Building the Kantorovich potential of seven electrons on 13 sites of a triangular lattice

A finite lattice model has seven electrons, at most one per site. Along two unit vectors at 60°, the sites are A (6,0), B (7,0), C (4,1), D (5,1), E (6,1), F (4,2), G (5,2), H (1,3), J (2,3), K (3,3), L (0,4), M (1,4), P (2,4):

          A B
       C D E
        F G
   H J K
  L M P

The Coulomb pair energy 60/r is rounded to w = 60, 35, 30, 23, 20, 17, 17, 15, 14, 13, 12, 11, 10 at squared distances r² = 1, 3, 4, 7, 9, 12, 13, 16, 19, 21, 27, 28, 37. The mean occupations are ρ = A 0.8, B 0.8, C 0.2, D 0.2, E 0.6, F 0.2, G 0.2, H 0.8, J 0.8, K 0.6, L 0.4, M 0.6, P 0.8. A plan is a mixture of configurations (lists of occupied sites) with these means, and V is the least mean repulsion of any plan. No quantum state with these occupations has less.

The pair energies are
   B  C  D  E  F  G  H  J  K  L  M  P
A 60 35 60 60 30 35 14 17 20 11 13 15
B    23 35 60 23 30 12 14 17 10 11 13
C       60 30 60 35 23 30 35 17 20 23
D          60 60 60 17 23 30 14 17 20
E             35 60 14 17 23 12 14 17
F                60 23 35 60 17 23 30
G                   17 23 35 14 17 23
H                      60 30 60 60 35
J                         60 35 60 60
K                            23 35 60
L                               60 30
M                                  60

Given any potential u on the sites, call a configuration's repulsion minus its sum of u its net energy. If c is the lowest of the 1716 net energies, averaging gives V ≥ c + Σ u_i ρ_i. Start from the potential of ρ less the one unit of charge nearest the site (its own first), rounded: u = A 165, B 146, C 158, D 182, E 174, F 178, G 158, H 187, J 227, K 202, L 150, M 208, P 200. The lowest is BCEHKMP, with c = 615 − 146 − 158 − 174 − 187 − 202 − 208 − 200 = −660, so V ≥ −660 + 1285.6 = 625.6.

If every lowest configuration has at most k electrons in a set S, but ρ(S) > k, raising u on S by δ gains δ(ρ(S) − k), until a fuller configuration ties. Each step scans many sets for an S with a large gain. It lists the configurations that are lowest, then one that ties with them soonest and its present net energy.
1. S = ABJP has ρ = 3.2 but gets 2 from BCEHKMP. ABDHKMP has 3 there, at 634 − 165 − 146 − 182 − 187 − 202 − 208 − 200 = −656, so δ = 4. Now u = (169, 150, 158, 182, 174, 178, 158, 187, 231, 202, 150, 208, 204), c = −668, V ≥ 630.4.
2. S = ABEHJKLMP has ρ = 6.2 but gets 6 from ABDHKMP, ABGJKLM, BCEHKMP. ABEJKLM has 7 there, at 632 − 169 − 150 − 174 − 231 − 202 − 150 − 208 = −652, so δ = 16. Now u = (185, 166, 158, 182, 190, 178, 158, 203, 247, 218, 166, 224, 220), c = −764, V ≥ 633.6.
3. S = ABCDEGJP has ρ = 4.4 but gets 4 from ABDHKMP, ABEJKLM, ABGJKLM, BCEHKMP. ABEJKLP has 5 there, at 634 − 185 − 166 − 190 − 247 − 218 − 166 − 220 = −758, so δ = 6. Now u = (191, 172, 164, 188, 196, 178, 164, 203, 253, 218, 166, 224, 226), c = −788, V ≥ 636.
4. S = FHJ has ρ = 1.8 but gets 1 from ABDHKMP, ABEJKLM, ABEJKLP, ABGJKLM, BCEHKMP. ABGHJLP has 2 there, at 588 − 191 − 172 − 164 − 203 − 253 − 166 − 226 = −787, so δ = 1. Now u = (191, 172, 164, 188, 196, 179, 164, 204, 254, 218, 166, 224, 226), c = −789, V ≥ 636.8.
5. S = JMP has ρ = 2.2 but gets 2 from ABDHKMP, ABEJKLM, ABEJKLP, ABGHJLP, ABGJKLM, AEFHJLP, BCEHKMP. ABGHJMP has 3 there, at 649 − 191 − 172 − 164 − 204 − 254 − 224 − 226 = −786, so δ = 3. Now u = (191, 172, 164, 188, 196, 179, 164, 204, 257, 218, 166, 227, 229), c = −795, V ≥ 637.4.
6. S = HJK has ρ = 2.2 but gets at most 2 from ABDHKMP, ABEJKLM, ABEJKLP, ABGHJLP, ABGHJMP, ABGJKLM, ABGJLMP, AEFHJLP, BCEHKMP, BCEJLMP. ABEHJKM has 3 there, at 671 − 191 − 172 − 196 − 204 − 257 − 218 − 227 = −794, so δ = 1. Now u = (191, 172, 164, 188, 196, 179, 164, 205, 258, 219, 166, 227, 229), c = −797, V ≥ 637.6.
7. S = CDJ has ρ = 1.2 but gets 1 from ABDHKMP, ABEHJKM, ABEJKLM, ABEJKLP, ABGHJLP, ABGHJMP, ABGJKLM, AEFHJLP, BCEHKMP. ABDJKLM has 2 there, at 625 − 191 − 172 − 188 − 258 − 219 − 166 − 227 = −796, so δ = 1. Now u = (191, 172, 165, 189, 196, 179, 164, 205, 259, 219, 166, 227, 229), c = −798, V ≥ 637.8.

The lowest configurations can now be mixed into ρ, and such a plan attains the bound:
probability | configuration | repulsion | sum of u
0.2 | ABDJKLP | 627 | 1425
0.2 | ABEHJKM | 671 | 1469
0.2 | ABGHJMP | 649 | 1447
0.2 | AEFHJLP | 627 | 1425
0.2 | BCEHKMP | 615 | 1413
Hence V = 0.2·627 + 0.2·671 + 0.2·649 + 0.2·627 + 0.2·615 = 637.8, which is 76.24 below the mean field, Σ_{i<j} w_ij ρ_i ρ_j = 714.04. Relative to that 76.24, the gap was 16% initially, 5.5% after step 2, 1.3% after step 4 and 0.26% after step 6.

A state with this density exceeds V by its mean net energy above c. The next configurations are ABDHJKM (1 above), ABFHJLP (1 above), ABGHJKM (1 above), ABGJLMP (1 above), ACEJLMP (1 above) and BCEHJLP (1 above), which ties with four others. So any state with this density, quantum or classical, whose repulsion is at most 637.9 has at least 90% of its probability on the 17 lowest ones.